7 repelling beads joined by 7 springs

Classical beads a to g move in three dimensions. Each of the springs ab, bc, be, cd, de, dg, ef has the energy r²/2, and each of the 21 pairs of beads adds 1/r, r being their distance. Springs can cross. Enclose the lowest energy E₀.

Bounds are rounded outwards (lower ones down, upper ones up), the best c down, and energies in other dimensions up. Gaps come from the printed bounds.

For any w > 0, 1/r ≥ m(w) − wr²/2 with m = (3/2)w^(1/3), and equality at w = 1/r³. Giving each pair a weight w leaves Σ m(w) plus a quadratic form in the positions, with the matrix Ω = L − L(w), where L is the springs' graph Laplacian and L(w) that of the weights. So Ω ⪰ 0 proves E₀ ≥ Σ m(w).

Equal weights. The degrees are 1, 3, 2, 3, 3, 1, 1, and det(λ − L) = λ(λ² − 4λ + 2)(λ⁴ − 10λ³ + 32λ² − 38λ + 14). Its lowest nonzero root, 0.5858, must cover the eigenvalue 7w of L(w), so w = 0.08368 (rounded down) and E₀ ≥ 13.77.

Paths. There are 7, 8, 5, 1 pairs at graph distances D = 1, 2, 3, 4. Try w = c/D³. By Cauchy–Schwarz a pair's r² is at most D times the sum of r² along a shortest path, so it loads each spring there by c/D², shared equally among such paths. The loads, divided by c, are
be de: 1 + 3/4 + (5/2)/9 + (1/2)/16 = 2.059
ef: 1 + 2/4 + 3/9 = 1.8333
ab dg: 1 + 2/4 + 2/9 + 1/16 = 1.7847
bc cd: 1 + 2/4 + (3/2)/9 + (1/2)/16 = 1.6979
Loads up to 1 keep Ω ⪰ 0, so c ≈ 0.4857. The unrounded c gives m ≈ 1.1791, 0.5895, 0.3930, 0.2948 and E₀ ≥ 15.22. Testing Ω directly allows c = 0.5927, for 16.27.

Free weights. E is convex in the Gram matrix of the beads, so its minimum in 6 dimensions is easy to find, and its unrounded distances give the best w, here rounded down.
pairs | D | r | w | m
ab dg | 1 | 1.229 | 0.538 | 1.219978
bc cd | 1 | 1.198 | 0.582 | 1.252369
be de | 1 | 1.352 | 0.404 | 1.108881
ef | 1 | 1.237 | 0.528 | 1.212372
ac cg | 2 | 2.225 | 0.0908 | 0.674197
ae eg | 2 | 2.481 | 0.0654 | 0.604343
bd | 2 | 1.953 | 0.134 | 0.767584
bf df | 2 | 2.382 | 0.0739 | 0.629467
ce | 2 | 1.629 | 0.231 | 0.920369
ad bg | 3 | 3.166 | 0.0315 | 0.473727
af fg | 3 | 3.259 | 0.0288 | 0.459786
cf | 3 | 2.866 | 0.0424 | 0.523054
ag | 4 | 4.360 | 0.012 | 0.343414
Ω has the diagonal 0.234, 1.237, 0.381, 1.237, 1.302, 0.224, 0.234, and exact elimination finds only the positive pivots 0.234, 0.322, 0.170, 0.633, 0.008, 0.0005. So E₀ ≥ 16.6122. Weights of 14 digits (<0.01 s) give 16.617686, and with the best of 150 descents in 3D,
16.617686 ≤ E₀ ≤ 16.617687.

Relative to the upper bound, the gap is 17% with equal weights, 8.4% with paths, 2.1% with the best c and under 0.0001% with free weights. The relaxed optimum spans 2 dimensions (numerically), with Σx² = 11.4, 5.68 along its principal axes. In a ground state the form ½ Σ Ω_ij x_i·x_j of the 14-digit weights can't exceed their gap, 1×10⁻⁶. Past its lowest 3, the eigenvalues of that Ω exceed 0.17, so the squared distances from a plane sum to at most 2×10⁻⁵. In 1D the best found is 20.190.